Ground state of 6 logarithmic charges on the half-line x > −6 beside 2 fixed charges

6 classical unit charges move on the half-line x > −6, with the pair energy −ln|x − x′|. Each also has the energy U(x) = x − 2 ln|x + 6| − 2 ln|x|, from a uniform field, a charge 2 fixed at −6 and a charge 2 fixed at 0. Find the lowest energy E₀, and how many charges lie on each side of 0.

Bounds, including the cost of any other n, are rounded outwards (lower ones down, upper ones up). Gaps come from the printed bounds.

With the order fixed, and the number n of charges left of 0, every term is convex, so the energy lies above its tangent plane and a stationary point is that sector's minimum. Following Stieltjes, let y = Π(x − x_i). The force on x_i from the other mobile charges is y″/(2y′), and must equal U′ = 1 − 2/(x + 6) − 2/x. So (x² + 6x)y″ + (−2x² − 4x + 24)y′ vanishes at all 6 zeros of y, and is a multiple of y. The leading power fixes the factor as −12x + λ, with λ still free.

Moving −12xy to the left leaves a tridiagonal eigenvalue problem for λ:
1 ↦ 12x
x ↦ 10x² − 4x + 24
x² ↦ 8x³ − 6x² + 60x
x³ ↦ 6x⁴ − 6x³ + 108x²
x⁴ ↦ 4x⁵ − 4x⁴ + 168x³
x⁵ ↦ 2x⁶ + 240x⁴
x⁶ ↦ 6x⁶ + 324x⁵
The leading minors of λ minus this matrix, by the three-term recursion, are
λ
λ² + 4λ − 288
λ³ + 10λ² − 864λ − 1728
λ⁴ + 16λ³ − 1668λ² − 10368λ + 238464
λ⁵ + 20λ⁴ − 2612λ³ − 27120λ² + 1067904λ + 2695680
λ⁶ + 20λ⁵ − 3572λ⁴ − 42480λ³ + 2669184λ² + 12648960λ − 228925440
λ⁷ + 14λ⁶ − 4340λ⁵ − 34008λ⁴ + 4616640λ³ + 14207616λ² − 996820992λ − 373248000

The last has 7 real roots. Each gives a y with a different n, as isolating its zeros in interval arithmetic shows, so every sector is covered. Σx and E use the unrounded zeros.
λ | Σx | zeros | n | E, at least
−57.808 | 31.904 | 0.823, 1.93, 3.462, 5.495, 8.192, 12 | 0 | −34.0137
−36.933 | 21.466 | −4.974, 1.111, 2.561, 4.546, 7.216, 11.006 | 1 | −45.0170
−17.836 | 11.918 | −5.254, −4.129, 1.584, 3.537, 6.196, 9.984 | 2 | −52.3437
−0.373 | 3.186 | −5.396, −4.544, −3.271, 2.392, 5.093, 8.912 | 3 | −56.4473
16.042 | −5.021 | −5.485, −4.778, −3.785, −2.453, 3.769, 7.712 | 4 | −57.614655
32.568 | −13.284 | −5.551, −4.943, −4.11, −3.047, −1.766, 6.133 | 5 | −55.9179
50.338 | −22.169 | −5.604, −5.074, −4.356, −3.459, −2.408, −1.269 | 6 | −51.1355
Each sector attains its E, so −57.614655 ≤ E₀ ≤ −57.614654, with n = 4. Any other n costs at least 1.1 more. For n = 4, y ≈ x⁶ + 5.021x⁵ − 60.86x⁴ − 404.1x³ + 164.6x² + 4728x + 7073.

Cluster bounds, for comparison. Averaging over all subsets of m charges, E is 30/(m(m − 1)) times the mean energy of a subset in the weaker field tU, with t = (m − 1)/5. The same equation gives a subset's minimum. The last column is the gap per pair, relative to the unit coupling.
m | t | best positions | minimum | factor | lower bound | gap
2 | 1/5 | −4.935, 5.634 | −4.55496 | 15 | −68.325 | 71%
3 | 2/5 | −5.284, −3.185, 5.948 | −12.61064 | 5 | −63.054 | 36%
4 | 3/5 | −5.425, −4.242, −2.416, 6.055 | −23.91266 | 5/2 | −59.782 | 14%
5 | 4/5 | −5.409, −4.429, −2.934, 3.452, 7.816 | −39.07260 | 3/2 | −58.609 | 6.6%